The Hartree–Fock weight in maleic anhydride, from energy moments

Maleic anhydride, C₄H₂O₃, is the planar ring O–C(O)–CH–CH–C(O), numbered 1 to 5 in that order, with O6 on C2 and O7 on C5. The ring atoms lie on a circle in the yz plane, with z pointing from its centre to O1 and numbers increasing from +z towards +y, and outside bonds are radial. Its bonds, and their symmetric copies, are O1–C2 = 1.38, C2–C3 = 1.49, C3–C4 = 1.35, C2–O6 = 1.19 and C–H = 1.09 Å. Ĥ is the Coulomb Hamiltonian of 8 π electrons (42 more are frozen) in 7 orbitals: π₁² π₂² π₃² π₄² of Hartree–Fock (RHF) in cc-pVDZ, and the 3 virtual π combinations closest to the STO-3G space. Its rounded integrals define a finite-basis problem, not the continuum one. Energies are in mEh, with totals counted from E(RHF) = −377.255 Eh. The Fock levels are π₁ −701 (45% on O1), π₂ −579 (31% each on O6 and O7), π₃ −506 (44% on O1), π₄ −438 (39% each on C3 and C4), π₅ 97 (22% each on C3 and C4), π₆ 280 (30% each on C2 and C5) and π₇ 330 (27% each on C3 and C4). Percentages are uncertified weights of orbitals on atoms and, below, of vectors in excitations i → a of the RHF determinant (only the largest are listed).

ψ is the lowest of 254 ¹A₁ states (in C₂v), with energy E₀. Bound w = |⟨Φ|ψ⟩|², for the RHF determinant Φ, from its Lanczos coefficients a_k (diagonal) and b_k, which encode its energy moments, and a sharp floor under the second level. Bounds are rounded outwards. Widths are taken from the printed bounds; other table entries, intermediate steps and diagnostics use unrounded values.

As exceptions, (V/D)², the share of the variance and the share of the slack come from the printed numbers.

The second ¹A₁ level (29% π₂ → π₅), rounded down, is β = 301. A verified Cholesky factorization of Ĥ − β plus a rank-one term proves that only ψ lies below it (this step needs the whole matrix, and is not timed below). So w is Φ's whole weight below 301. These are the heaviest excitations in ψ, each with the norm V and mean energy D of its part of ĤΦ, and the first-order weight (V/D)² (all uncertified):
excitation | coupling V | energy D | (V/D)² | weight in ψ
π₄² → π₅² | 73 | 614 | 0.014 | 0.016
π₄² → π₅ π₇ | 62 | 913 | 0.0046 | 0.0082
π₂ π₃ → π₅ π₆ | 79 | 1162 | 0.0046 | 0.0079
π₃ π₄ → π₅ π₇ | 69 | 993 | 0.0048 | 0.0074
π₂ π₄ → π₅ π₆ | 53 | 948 | 0.0031 | 0.0051

Their V² make up 34% of the variance, b₁² = 261.21². With a₁ = 0, Cantelli's inequality gives w ≥ 301²/(301² + 261.21²) ≈ 0.570. Next, a₂ = 936.97, so the Ritz values are 468.485 ∓ √(468.485² + 261.21²) = −67.90 and 1004.87. As E₀ is below the first, averaging (Ĥ − 1004.87)² in Φ gives w ≤ (261.21² + 1004.87²)/1072.77² ≈ 0.937 (Gauss). For the other side, the pivots of the Lanczos matrix minus β start from d₁ = −301, with d₂ = 936.97 − 301 + 261.21²/301 = 862.6. Closing the chain with a* = β + b₂²/d₂ = 301 + 420.13²/862.6 = 505.6 makes β an eigenvalue, with the levels −92.8, 301 and 1234.4 (Gauss–Radau) and the lowest eigenvector (1, −0.3554, 0.2495). No spectrum with these moments has less weight below β (Chebyshev–Markov–Stieltjes), so w ≥ 1/(1 + 0.3554² + 0.2495²) ≈ 0.841.

Repeating this for 8 steps (0.5 ms to find a_k and b_k), the lowest levels also enclose E₀ (Lehmann, Ritz). The last column uses the uncertified w = 0.90838:
k | a_k | b_k | d_k | a* | E₀ ≥ | E₀ ≤ | w ≥ | w ≤ | width/(1 − w)
1 | 0 | 261 | −301 | 74 | −226.7 | 0 | 0.570 | 1 | 4.7
2 | 937 | 420 | 863 | 506 | −92.9 | −67.8 | 0.841 | 0.937 | 1.0
3 | 1565 | 675 | 1060 | 732 | −80.0 | −75.4 | 0.894 | 0.919 | 0.27
4 | 1645 | 842 | 913 | 1077 | −78.3 | −77.0 | 0.9040 | 0.9122 | 0.090
5 | 2046 | 803 | 968 | 967 | −77.83 | −77.51 | 0.9070 | 0.9095 | 0.027
6 | 2269 | 1023 | 1303 | 1105 | −77.702 | −77.617 | 0.90799 | 0.90879 | 0.0087
7 | 2343 | 1141 | 1238 | 1352 | −77.674 | −77.646 | 0.90826 | 0.90855 | 0.0032
8 | 2472 | 1072 | 1120 | 1326 | −77.6657 | −77.6572 | 0.90834 | 0.90845 | 0.0012

At k = 3, 58% of the slack is in the lower bound, whose spectrum puts 0.046 at 301. The true second level has 0.0029, and the heaviest excited levels have 0.012 at 419 (51% π₄ → π₆), 0.0065 at 539 (46% π₃ π₄ → π₅²) and 0.014 at 917 (14% π₂² → π₅²), uncertified. Lowering β to 112 or −2 would leave w ≥ 0.847 or 0.631. Knowing E₀ = −77.66 would give Eckart's w ≥ 301/378.66 ≈ 0.794, and Gordon's w ≤ 1/(1 + (77.66/261.21)²) ≈ 0.919, and then [0.896, 0.912] at k = 2, [0.9062, 0.9090] at k = 3 and [0.90779, 0.90854] at k = 4.